Raising a lower bound for paired electrons, a few operators at a time: 8 electrons in 8 orbitals of N-methylformamide with its C1–N bond stretched to 2.90 Å

N-methylformamide (C₂H₅NO, SMILES CNC=O, with its heavy atoms numbered from the left), with its C1–N bond stretched from 1.44 to 2.90 Å. Bond lengths in Å: N–C3 1.34; C1–H5 1.09; N–H8 1.01. We keep 8 electrons in 8 localized RHF/6-31G* orbitals, and freeze the other 24. Filled in the mean field: 1 = σ(N–C3), 2 = σ(C1–N), 3 = σ(N–H8), 4 = σ(C1–H5). Empty: 5 = σ*(N–H8), 6 = σ*(C1–N), 7 = σ*(C1–H5), 8 = σ*(N–C3).

We keep only the states in which every orbital is empty or holds a pair (seniority zero), so that each orbital is a pseudospin. Let b_p remove the pair from orbital p, and n_p = b_p†b_p. Operators on different orbitals commute, b_p b_p = 0 and b_p b_p† = 1 − n_p. Then H = Σ ε_p n_p + Σ_(p<q) [V_pq n_p n_q + K_pq (b_p†b_q + b_q†b_p)], where ε is the energy of a pair, V the repulsion of two pairs and K the exchange integral. It is defined by these rounded values, in millihartree, and any others are zero.
ε1 = −6723, ε2 = −6068, ε3 = −6325, ε4 = −4495, ε5 = −4347, ε6 = −4572, ε7 = −2730, ε8 = −4131
V12 = 1695, V13 = 1840, V14 = 637, V15 = 1757, V16 = 1080, V17 = 623, V18 = 2463, V23 = 1692, V24 = 939, V25 = 1663, V26 = 1285, V27 = 911, V28 = 1647, V34 = 626, V35 = 2314, V36 = 1073, V37 = 616, V38 = 1755, V45 = 578, V46 = 1618, V47 = 2252, V48 = 596, V56 = 1038, V57 = 570, V58 = 1689, V67 = 1564, V68 = 1045, V78 = 583
K12 = 25, K13 = 22, K14 = 1, K15 = 19, K16 = 24, K17 = 1, K18 = 158, K23 = 36, K24 = 7, K25 = 27, K26 = 121, K27 = 5, K28 = 24, K34 = 1, K35 = 165, K36 = 26, K37 = 1, K38 = 19, K46 = 31, K47 = 156, K56 = 11, K58 = 20, K67 = 23, K68 = 11

E₀ is the lowest energy of this H for 4 pairs. Leaving out states can only raise the energy, so a lower bound for this H is not one for the whole active space. ⟨H⟩ is linear in the moments, the expectation values of normal-ordered products. As H is real, we can take the state to be real, so that a product and its adjoint have the same moment. Minimizing ⟨H⟩ over all values of the moments that meet a chosen set of necessary conditions is a semidefinite program, and gives a lower bound (the moment or sum-of-squares hierarchy, or bootstrap).

The conditions that we impose are:
- Products of occupations have the moments of some probability distribution over determinants with 4 pairs. Any other moment has the box bounds ±0.5.
- The square O†O has ⟨O†O⟩ ≥ 0 for every real combination O of the operators in a chosen basis, so that their moment matrix ⟨A†B⟩ is positive semidefinite. The basis can hold products of b, b† and n on up to two orbitals. The matrix has a block for each change in the number of pairs: b (with nb), b† (with nb†), b†b (with 1, n and nn), bb and b†b†. A moment enters the program when it first appears in H or in a condition, so a larger basis can bring new unknowns. So we test a candidate on the known part of its matrix, leaving out the operators whose products with it are new moments.

This H is small enough to diagonalize, so we do that first. To make a trial state, we take the main kets of the exact lowest state, and optimize and round their amplitudes. This trial state, which we don't normalize, gives an upper bound. Its kets list the orbitals that hold a pair.
ψ = 500|1 2 3 4⟩ − 63|1 3 4 6⟩ − 45|1 2 4 5⟩ − 45|1 2 3 7⟩ − 32|2 3 4 8⟩ − 12|1 2 3 6⟩ − 6|1 2 4 6⟩ + 6|1 4 5 6⟩ + 6|1 3 6 7⟩ − 5|1 3 4 5⟩ − 5|2 3 4 6⟩ + 4|1 2 5 7⟩ − 4|1 3 4 8⟩ + 4|3 4 6 8⟩ − 3|2 3 4 5⟩ − 3|1 2 4 8⟩ + 3|2 4 5 8⟩ + 3|2 3 7 8⟩
Its energy is U ≈ −16238.163, and its correlation energy, counted from its first ket, is 56. The orbitals hold 1.99, 1.97, 1.98, 1.98, 0.02, 0.03, 0.02 and 0.01 electrons. By the gap we mean U minus the lower bound, and by a gain or loss a rise or fall of the lower bound. We also use E₀ to judge our progress and decide when to stop.

We start with an empty basis. The bound is then −17116.

At each step we look for single operators or small groups that would rule out the current minimizer, and shortlist them, mainly by cheap estimates that use ψ. We try each candidate by solving again, and keep the one that raises the bound most per operator. Those that we show or work through are picked afterwards: the winner, and a sample that favours large gains and violations. Choices are made before rounding, and ties or very near ties are broken arbitrarily. Gains, losses and computed bounds follow from the rounded gaps, so a very small gain or loss shows as zero. Moments, matrix entries, weights and other diagnostics are each rounded from unrounded values, so they can disagree in the last digits, or show as zero when small. Numbers are computed in floating point unless they are called proved. Proved bounds are rounded outwards, and the windows between them come from the printed numbers, as do percentages. By the minimizer we mean the optimal moments, taken near their analytic centre if they aren't unique.

In tables, O combines the new operators, and perhaps some already in the basis, so that its square has a negative average at the minimizer.

Steps 1 to 16, showing only what we keep:
step | gap | add | O | ⟨O†O⟩ | in ψ | gain
1 | 878 | n3, b3†b5 | b3†b5 + 0.4 n3 | −0.24 | 0.10 | 150
2 | 728 | n1, b1†b8 | b1†b8 + 0.4 n1 | −0.24 | 0.11 | 148
3 | 580 | n4, b4†b7 | b4†b7 + 0.4 n4 | −0.24 | 0.10 | 142
4 | 438 | b2†, b3†, b6† | b2† + b3† + 0.6 b6† | −1.8 | 0.22 | 163
5 | 274.7 | b1† | b1† + b3† | −1.0 | 0.01 | 68.4
6 | 206.3 | b5† | b1† + b2† + 0.7 b5† | −0.88 | 0.49 | 54.6
7 | 151.7 | b8† | b2† + b3† + 0.7 b8† | −0.90 | 0.50 | 52.8
8 | 98.9 | b4† | b1† + b4† | −1.0 | 0.01 | 34.0
9 | 64.9 | n6b7† | n6b7† + 0.4 b6† | −0.24 | 0.18 | 18.2
10 | 46.7 | n8b5† | n8b5† + 0.4 b8† | −0.24 | 0.16 | 14.2
11 | 32.5 | b7† | b1† + b3† + 0.7 b7† | −0.90 | 0.50 | 12.5
12 | 20.01 | n8b6† | n8b6† + 0.4 b8† | −0.24 | 0.16 | 5.06
13 | 14.95 | n5b6† | n5b6† + 0.4 b5† | −0.24 | 0.17 | 4.75
14 | 10.20 | n7b6† | n6b7† + n7b6† | −0.26 | 0.028 | 4.90
15 | 5.30 | n5b8† | n5b8† + n8b5† | −0.12 | 0.014 | 1.62
16 | 3.68 | n3b6† | n5b6† − 0.7 b3† − 0.6 b6† + 0.6 n3b6† | −0.0056 | 0.0056 | 0.77

The dual solution is a certificate: it writes ⟨H⟩ as the bound plus nonnegative terms, such as weighted squares. A term's slack is its value in ψ, so the slacks add up to the gap and show where the bound, or ψ, falls short. In a tight certificate, an operator's square can therefore have a large weight only if the operator nearly annihilates ψ. A certificate's split into squares isn't unique, so squares that we quote in different places can come from different splits.

Step 17. The gap is 2.911. We try 30 candidates, and show 7.
The off-diagonal moments that lower the minimizer's energy most, relative to ψ, are ⟨b6†b8⟩ = −0.06 (0.00 in ψ; coefficient 22 in ⟨H⟩, counting every term with this moment), ⟨b1†b8⟩ = −0.0671 (−0.0637 in ψ; coefficient 316 in ⟨H⟩), ⟨b2†b5⟩ = −0.026 (−0.010 in ψ; coefficient 54 in ⟨H⟩) and ⟨b6†b7⟩ = −0.012 (0.002 in ψ; coefficient 46 in ⟨H⟩).
add | O | ⟨O†O⟩ | in ψ | gain
b7†b4 | n1 − n4 + 0.1 b7†b4 | −0.0037 | 0.0049 | 0.012
b6, b8 | b8 + 0.9 b6 | −0.10 | 0.020 | 0.627
n1b6† | n8b6† − 0.7 b1† − 0.6 b6† + 0.6 n1b6† | −0.0030 | 0.0029 | 0.662
n5b7† | n5b7† − 0.4 b5† | −0.23 | 0.17 | 0.151
n5b7†, n7b5† | n5b7† − n7b5† | −1.0 | 0.02 | 0.180
n6b8† | n6b7† − n6b8† | −0.16 | 0.033 | 0.641
b3b6, b3b8 | b3b6 + b3b8 | −0.11 | 0.023 | 0.547
We keep n1b6†. To see why n1b6† and b6† go together, note that n1b6†|1 2 3 4⟩ = b6†|1 2 3 4⟩. So this ket of ψ is annihilated by n1b6† − b6†. Its square averages to 0.004 in ψ, against 1.0 for n1b6† alone. The new certificate has n1b6† in the square of b6† − 0.63 n8b6† − 0.63 n1b6† − 0.39 n5b6† + …, with weight 3286.

Step 18. The gap is 2.249. We try 30 candidates, and show 12.
Terms with most slack, taking at most one from each block: the square of b2† − 0.71 b6† + 0.49 n8b6† + 0.47 n1b6† + … with weight 666 has 0.6; 0.38(0.5 − ⟨b5†b7⟩) has 0.19.
(a) The minimizer has ⟨n6⟩ = 0.0182 (0.0164 in ψ) and ⟨b2†b7⟩ = −0.027 (0.000 in ψ; coefficient 10 in ⟨H⟩). For A = b2†, B = n6b2† and C = b7†,
⟨A†A⟩ = 1 − ⟨n2⟩ = 0.0171
⟨A†B⟩ = ⟨n6⟩ − ⟨n2n6⟩ = 0.01712, ⟨B†B⟩ = ⟨n6⟩ − ⟨n2n6⟩ = 0.0171
⟨A†C⟩ = ⟨b2†b7⟩ = −0.027, ⟨B†C⟩ = ⟨n6b2†b7⟩ = 0.001, ⟨C†C⟩ = 1 − ⟨n7⟩ = 0.99
So O = A − B + 0.03C has ⟨O†O⟩ = −0.00083, against 0.0011 in ψ.
Adding n6b2† would bring in 7 new moments. It gains 0.224.
(b) The minimizer has ⟨b5†b7⟩ = 0.5 (0.00 in ψ; coefficient 0 in ⟨H⟩), ⟨b7†b8⟩ = 0.5 (0.00 in ψ; coefficient 0 in ⟨H⟩), ⟨n5⟩ = 0.01, ⟨n7⟩ = 0.01, ⟨n8⟩ = 0.00 and ⟨b5†b8⟩ = −0.01. For O = b7 − 0.7 b5 − 0.7 b8,
⟨O†O⟩ = ⟨n7⟩ + 0.49⟨n5⟩ + 0.49⟨n8⟩ − 1.4⟨b5†b7⟩ − 1.4⟨b7†b8⟩ + 0.98⟨b5†b8⟩ = 0.01 + 0.00 + 0.00 − 0.70 − 0.70 − 0.01 = −1.40, against 0.02 in ψ.
Adding b5, b7 and b8 gains 0.356.
Gains from other candidates: n5 and b5†b7 → 0.195; b7†b5 and n7 → 0.195; n5b2† → 0.013; n8b2† → 0.012; n3b7† → 0.008; n8b4† → 0.002; n5b7† → 0.175; n7b5† → 0.166; n7b8† → 0.142; n7b8† and n8b7† → 0.168.
We keep n6b2†.

Step 19. The gap is 2.025. We try 29 candidates, and show 9.
Off the diagonal, the energy is lowered most by ⟨b2†b5⟩ = −0.023 (−0.010 in ψ; coefficient 54 in ⟨H⟩), ⟨b2†b8⟩ = −0.021 (−0.008 in ψ; coefficient 48 in ⟨H⟩), ⟨b6†b7⟩ = −0.012 (0.002 in ψ; coefficient 46 in ⟨H⟩) and ⟨b4†b7⟩ = −0.0907 (−0.0892 in ψ; coefficient 312 in ⟨H⟩).
The minimizer has ⟨b5†b7⟩ = 0.40 (0.00 in ψ; coefficient 0 in ⟨H⟩), ⟨n5⟩ = 0.01 and ⟨n5n7⟩ = 0.00. For O = n5b7† − 0.4 b5†,
⟨O†O⟩ = [⟨n5⟩ − ⟨n5n7⟩] + 0.16[1 − ⟨n5⟩] − 0.8⟨b5†b7⟩ = 0.010 + 0.158 − 0.320 = −0.152, against 0.17 in ψ.
Adding n5b7† would bring in 8 new moments. It gains 0.025.
Other candidates:
add | O | ⟨O†O⟩ | in ψ | gain
b2†b8, n2n6 | b2†b8 + n2n6 | −0.038 | 0.0008 | 0.170
n6b2, n6b8 | n6b2 + n6b8 | −0.038 | 0.0007 | 0.168
n3b2† | n3b2† + 0.6 n6b2† + 0.2 n3b6† | −0.015 | 0.0002 | 0.014
n5b2† | b2† − 0.7 n5b2† + 0.1 b6† | −0.0055 | 0.00076 | 0.014
n6b5† | n6b5† − 0.9 n6b7† | −0.084 | 0.029 | 0.253
n5b7†, n7b5† | n5b7† − n7b5† | −0.79 | 0.016 | 0.043
n7b5† | n7b5† − 0.4 b7† | −0.16 | 0.17 | 0.026
b2b6, b6b8 | b2b6 + b6b8 | −0.038 | 0.0007 | 0.168
We keep n6b5†.

Step 20. The gap is 1.772. We try 30 candidates, and show 9.
Slack in each block or other part of the certificate, leaving out any that rounds to zero: box bounds 0.12, determinants 0.05, b†b 0.01, b† 1.59.
(a) The minimizer has ⟨n6b7†b8⟩ = 0.057 (0.00 in ψ; coefficient 0 in ⟨H⟩), ⟨n6⟩ = 0.017, ⟨n6n7⟩ = 0.00 and ⟨n6n8⟩ = 0. For O = n6b7† − n6b8†,
⟨O†O⟩ = [⟨n6⟩ − ⟨n6n7⟩] + [⟨n6⟩ − ⟨n6n8⟩] − 2⟨n6b7†b8⟩ = 0.017 + 0.017 − 0.114 = −0.080, against 0.033 in ψ.
Adding n6b8† would bring in the new moments ⟨n6b1†b8⟩, ⟨n6b3†b8⟩ and ⟨n6b4†b8⟩. It gains 0.286.
(b) The minimizer has ⟨b5†b7⟩ = 0.5 (0.00 in ψ; coefficient 0 in ⟨H⟩), ⟨n5⟩ = 0.01, ⟨n7⟩ = 0.01 and ⟨n5n7⟩ = 0. For O = n5b7† − n7b5†,
⟨O†O⟩ = [⟨n5⟩ − ⟨n5n7⟩] + [⟨n7⟩ − ⟨n5n7⟩] − 2⟨b5†b7⟩ = 0.01 + 0.01 − 1.00 = −0.98, against 0.02 in ψ.
Adding n5b7† and n7b5† would bring in 16 new moments. They gain 0.140, and separately they gain 0.119 and 0.108.
(c) The minimizer has ⟨b7†b8⟩ = 0.29 (0.00 in ψ; coefficient 0 in ⟨H⟩), ⟨n8⟩ = 0.00 and ⟨n7n8⟩ = 0.00. For O = n8b7† − 0.3 b8†,
⟨O†O⟩ = [⟨n8⟩ − ⟨n7n8⟩] + 0.09[1 − ⟨n8⟩] − 0.6⟨b7†b8⟩ = 0.000 + 0.090 − 0.174 = −0.084, against 0.094 in ψ.
Adding n8b7† would bring in 8 new moments. It gains 0.025.
Gains from other candidates: n5 and b5†b7 → 0.129; b6†b5 and b6†b7 → 0.130; b5 and b7 → 0.129; n5b7† → 0.119; n7b5† → 0.108; n7b8† → 0.024.
We keep n6b8†.

Step 21. The gap is 1.486. We try 31 candidates, and show 9.
Terms with most slack: the square of b4† + 0.88 n7b6† + 0.61 n6b7† + 0.58 b3† + … with weight 35 has 0.55; 0.28(0.5 − ⟨b5†b7⟩) has 0.14.
(a) The minimizer has ⟨b7†b8⟩ = 0.5 (0.00 in ψ; coefficient 0 in ⟨H⟩), ⟨n8⟩ = 0.00 and ⟨n7n8⟩ = 0. For O = n8b7† − 0.4 b8†,
⟨O†O⟩ = [⟨n8⟩ − ⟨n7n8⟩] + 0.16[1 − ⟨n8⟩] − 0.8⟨b7†b8⟩ = 0.00 + 0.16 − 0.40 = −0.24, against 0.16 in ψ.
Adding n8b7† would bring in 8 new moments. It gains 0.102.
(b) The minimizer has ⟨b5†b7⟩ = 0.5 (0.00 in ψ; coefficient 0 in ⟨H⟩), ⟨n7⟩ = 0.01 and ⟨n5n7⟩ = 0. For O = n7b5† − 0.4 b7†,
⟨O†O⟩ = [⟨n7⟩ − ⟨n5n7⟩] + 0.16[1 − ⟨n7⟩] − 0.8⟨b5†b7⟩ = 0.01 + 0.16 − 0.40 = −0.23, against 0.17 in ψ.
Adding n7b5† would bring in 9 new moments. It gains 0.119.
(c) The minimizer has ⟨n5⟩ = 0.01. For O = b5 − b7,
⟨O†O⟩ = ⟨n5⟩ + ⟨n7⟩ − 2⟨b5†b7⟩ = 0.01 + 0.01 − 1.00 = −0.98, against 0.02 in ψ.
Adding b5 and b7 gains 0.139.
Gains from other candidates: n5 and b5†b7 → 0.139; b6†b5 and b6†b7 → 0.139; b7†b5 and n7 → 0.139; n5b7† → 0.116; n7b8† → 0.100; n7b8† and n8b7† → 0.116.
We keep n7b5†. The new certificate has n7b5† in the square of n7b5† − 0.13 n7b6† − 0.11 b7† − 0.07 n8b5† + …, with weight 1.3.

Step 22. The gap is 1.367. We try 30 candidates, and show 10.
Off the diagonal, the energy is lowered most by ⟨b6†b7⟩ = −0.012 (0.002 in ψ; coefficient 46 in ⟨H⟩), ⟨b1†b8⟩ = −0.0653 (−0.0637 in ψ; coefficient 316 in ⟨H⟩), ⟨b4†b7⟩ = −0.0908 (−0.0892 in ψ; coefficient 312 in ⟨H⟩) and ⟨b5†b8⟩ = −0.006 (0.001 in ψ; coefficient 40 in ⟨H⟩).
The minimizer has ⟨b4†b8⟩ = −0.046 (0.00 in ψ; coefficient 0 in ⟨H⟩), ⟨n8⟩ = 0.0043 and ⟨n4n8⟩ = 0.0043. For O = n8b4† + 0.05 b8†,
⟨O†O⟩ = [⟨n8⟩ − ⟨n4n8⟩] + 0.0025[1 − ⟨n8⟩] + 0.1⟨b4†b8⟩ = 0.0000 + 0.0025 − 0.0046 = −0.0021, against 0.0025 in ψ.
Adding n8b4† would bring in 12 new moments. It gains 0.003.
Other candidates:
add | O | ⟨O†O⟩ | in ψ | gain
n7, b7†b8 | n7 − b7†b8 | −1.0 | 0.01 | 0.113
b7, b8 | b7 − b8 | −1.0 | 0.01 | 0.113
n5b2† | b2† − n5b2† + n6b2† + 0.25 b6† | −0.0035 | 0.00020 | 0.036
n8b2† | n8b2† + 0.01 b8† | −0.00013 | 0.000067 | 0.003
n6b3† | b3† − 0.7 n6b3† + 0.1 b5† | −0.00092 | 0.00023 | 0.002
n4b5† | n7b5† + 0.7 b4† − 0.7 b5† + 0.7 n4b5† | −0.0046 | 0.0052 | 0.016
n4b6† | (no short one found with round coefficients and a sizeable violation) | – | – | 0.107
n7b8† | n7b8† − 0.4 b7† | −0.23 | 0.17 | 0.106
n7b8†, n8b7† | n7b8† − n8b7† | −1.0 | 0.01 | 0.113
We keep n4b6†. Note that n4b6†|1 2 3 4⟩ = b6†|1 2 3 4⟩. So this ket of ψ is annihilated by n4b6† − b6†. Its square averages to 0.008 in ψ, against 1.0 for n4b6† alone. The new certificate has n4b6† in the square of b4† + 0.83 b6† − 0.78 n7b6† − 0.76 n4b6† + …, with weight 169.

Step 23. The gap is 1.260. We try 30 candidates, and show 6.
Slack by part: box bounds 0.11, determinants 0.04, b†b 0.01, b† 1.10.
The minimizer has ⟨b7†b8⟩ = 0.5 (0.00 in ψ; coefficient 0 in ⟨H⟩), ⟨n7⟩ = 0.01, ⟨n8⟩ = 0.00 and ⟨n7n8⟩ = 0. For O = n7b8† − n8b7†,
⟨O†O⟩ = [⟨n7⟩ − ⟨n7n8⟩] + [⟨n8⟩ − ⟨n7n8⟩] − 2⟨b7†b8⟩ = 0.01 + 0.00 − 1.00 = −0.99, against 0.01 in ψ.
Adding n7b8† and n8b7† would bring in 17 new moments. They gain 0.113, and separately they gain 0.107 and 0.099.
Other candidates:
add | O | ⟨O†O⟩ | in ψ | gain
b4†b6 | b4†b6 + b4†b7 + 0.1 n4 | −0.026 | 0.0003 | 0.280
b6†b7, b6†b8 | b6†b7 − b6†b8 | −1.0 | 0.01 | 0.114
n7, b7†b8 | n7 − b7†b8 | −1.0 | 0.01 | 0.113
n5b4† | n5b4† + 0.6 n7b5† | −0.0056 | 0.0029 | 0.015
b4†b6†, b4†b7†, b6†b7† | b4†b6† + b4†b7† + 0.1 b6†b7† | −0.027 | 0.0002 | 0.445
We keep b4†b6. The new certificate has b4†b6 in the square of b4†b7 + 0.09 n4 + 0.07 b4†b6, with weight 525.

Step 24. The gap is 0.980. We try 30 candidates.
Terms with most slack: the square of b3† + 0.84 b2† + 0.78 b1† − 0.74 n6b2† + … with weight 113 has 0.24; 0.22(0.5 − ⟨b7†b8⟩) has 0.11.
As a check, we then solve for each operator not yet in block b†, with these gains: n1b2† → 0.001; n2b1† → 0.000; n1b3† → 0.002; n3b1† → 0.002; n1b4† → 0.002; n4b1† → 0.001; n1b5† → 0.019; n5b1† → 0.002; n6b1† → 0.003; n1b7† → 0.000; n7b1† → 0.007; n1b8† → 0.018; n8b1† → 0.005; n2b3† → 0.000; n3b2† → 0.000; n2b4† → 0.002; n4b2† → 0.144; n2b5† → 0.000; n5b2† → 0.026; n2b6† → 0.001; n2b7† → 0.001; n7b2† → 0.147; n2b8† → 0.000; n8b2† → 0.003; n3b4† → 0.004; n4b3† → 0.002; n3b5† → 0.008; n5b3† → 0.003; n6b3† → 0.001; n3b7† → 0.000; n7b3† → 0.002; n3b8† → 0.014; n8b3† → 0.007; n4b5† → 0.010; n5b4† → 0.011; n6b4† → 0.164; n4b7† → 0.086; n7b4† → 0.002; n4b8† → 0.000; n8b4† → 0.014; n5b7† → 0.013; n7b8† → 0.103; n8b7† → 0.100.
The best of these is also the best of our candidates. We keep n6b4†. Note that n6b4†|1 2 3 6⟩ = n4b6†|1 2 3 4⟩. These kets have amplitudes −12 and 500 in ψ, so they cancel in n6b4† + 0.024 n4b6†. Its square averages to 0.00015 in ψ, against 0.00069 for n6b4† alone. The new certificate has n6b4† in the square of n6b4† − 0.51 b4† + 0.09 n6b7† + 0.024 n4b6† − 0.012 b6† + …, with weight 2395, and its cross terms with n6b4† supply 57 of the coefficient 62 of ⟨b4†b6⟩ in ⟨H⟩.

Step 25. The gap is 0.816. We try 30 candidates, and show 9.
Slack by part: box bounds 0.11, determinants 0.04, b†b 0.01, b† 0.66.
(a) The minimizer has ⟨b7†b8⟩ = 0.5 (0.00 in ψ; coefficient 0 in ⟨H⟩), ⟨n7⟩ = 0.01 and ⟨n7n8⟩ = 0. For O = n7b8† − 0.4 b7†,
⟨O†O⟩ = [⟨n7⟩ − ⟨n7n8⟩] + 0.16[1 − ⟨n7⟩] − 0.8⟨b7†b8⟩ = 0.01 + 0.16 − 0.40 = −0.23, against 0.17 in ψ.
Adding n7b8† would bring in 9 new moments. It gains 0.107.
(b) The minimizer has ⟨n8⟩ = 0.00. For O = n7 − b7†b8,
⟨O†O⟩ = ⟨n7⟩ + [⟨n8⟩ − ⟨n7n8⟩] − 2⟨b7†b8⟩ = 0.01 + 0.00 − 1.00 = −0.99, against 0.01 in ψ.
Adding n7 and b7†b8 would bring in 7 new moments. They gain 0.113, and separately they gain 0.000 and 0.000.
Gains from other candidates: the constant, n7 and b7†b8 → 0.113; b6†b7 and b6†b8 → 0.110; b8†b7 and n8 → 0.113; b7 and b8 → 0.113; n5b7† → 0.020; n7b8† and n8b7† → 0.113; n8b7† → 0.099.
We keep n7b8†. The new certificate has n7b8† in the square of n7b5† + 0.84 n7b8† − 0.66 n8b5† − 0.47 n5b8† + …, with weight 1.2.

With 30 operators added, the bound is −16238.872 and the gap is 0.709. We stop here to keep the program small.

Gains from completing one block: b†b → 0.633; b → 0.633; b† → 0.386; bb → 0.154; b†b† → 0.115.
Putting every allowed operator into the basis would leave a gap of 0.076.

A cheaper search takes the candidate with the highest score per operator at each step, without trying the others. Let −v be the lowest eigenvalue that the candidate's block would have at the minimizer, and s the average in ψ of that eigenvector's square. From the same start, each score picks up to 13 operators, and stops sooner if it finds no candidate that fits. These are its picks, and the gap after each:
By the violation v: b5, b6 and b8 → 836; b1 → 646; b7 → 622; b2 → 456; b3 → 251.2; b4 → 73.1; b1†, b2† and b3† → 5.65; b4† → 2.586; b6† → 1.744.
By the relative violation v/(v + s): n1b4† and n4b1† → 877; n5b8† and n8b5† → 857; n1b3† and n3b1† → 835; b1†b3† and b1†b4† → 834; n1b2† and n2b1† → 809; b1†b2† → 766; n6b8† and n8b6† → 755.
By their product v²/(v + s): b1†, b2† and b4† → 845; b3† → 786; b6† and b7† → 453; b5† and b8† → 58.1; b5, b6 and b8 → 31.0; b7 → 12.27; n7b4† → 6.67.
The search above left 64.9 after 13 operators.

The sum-of-squares certificate for the conditions that we chose, rounded to rational numbers and verified in exact arithmetic, proves E₀ ≥ −16238.873. These are some of its main squares:
weight | operator | slack
2961 | n6b2† − 0.68 b2† + 0.04 b6† + … | 0.04
2395 | n6b4† − 0.51 b4† + 0.09 n6b7† − 0.05 b7† + … | 0.01
1971 | b1† + 0.07 b8† + 0.06 b6† − 0.05 n1b6† + … | 0.08
1593 | b3† + 0.09 b5† + 0.05 b6† − 0.04 n3b6† + … | 0.11
1013 | b6† − 0.52 n4b6† − 0.52 n7b6† − 0.43 n8b6† + … | 0.03
639 | b2† + 0.07 n4b6† + 0.07 n7b6† + 0.05 n1b6† + … | 0.04
Note that b4†|1 2 3 7⟩ = b7†|1 2 3 4⟩. These kets have amplitudes −45 and 500 in ψ, so they cancel in b4† + 0.09 b7†. Its square averages to 0.00057 in ψ, against 0.0086 for b4† alone.

With the trial state, we have proved −16238.873 ≤ E₀ ≤ −16238.162, a window of 0.711, or 1.3% of ψ's correlation energy. Our earlier diagonalization gave E₀ ≈ −16238.239, so the lower bound is off by 0.634 and the upper by 0.077.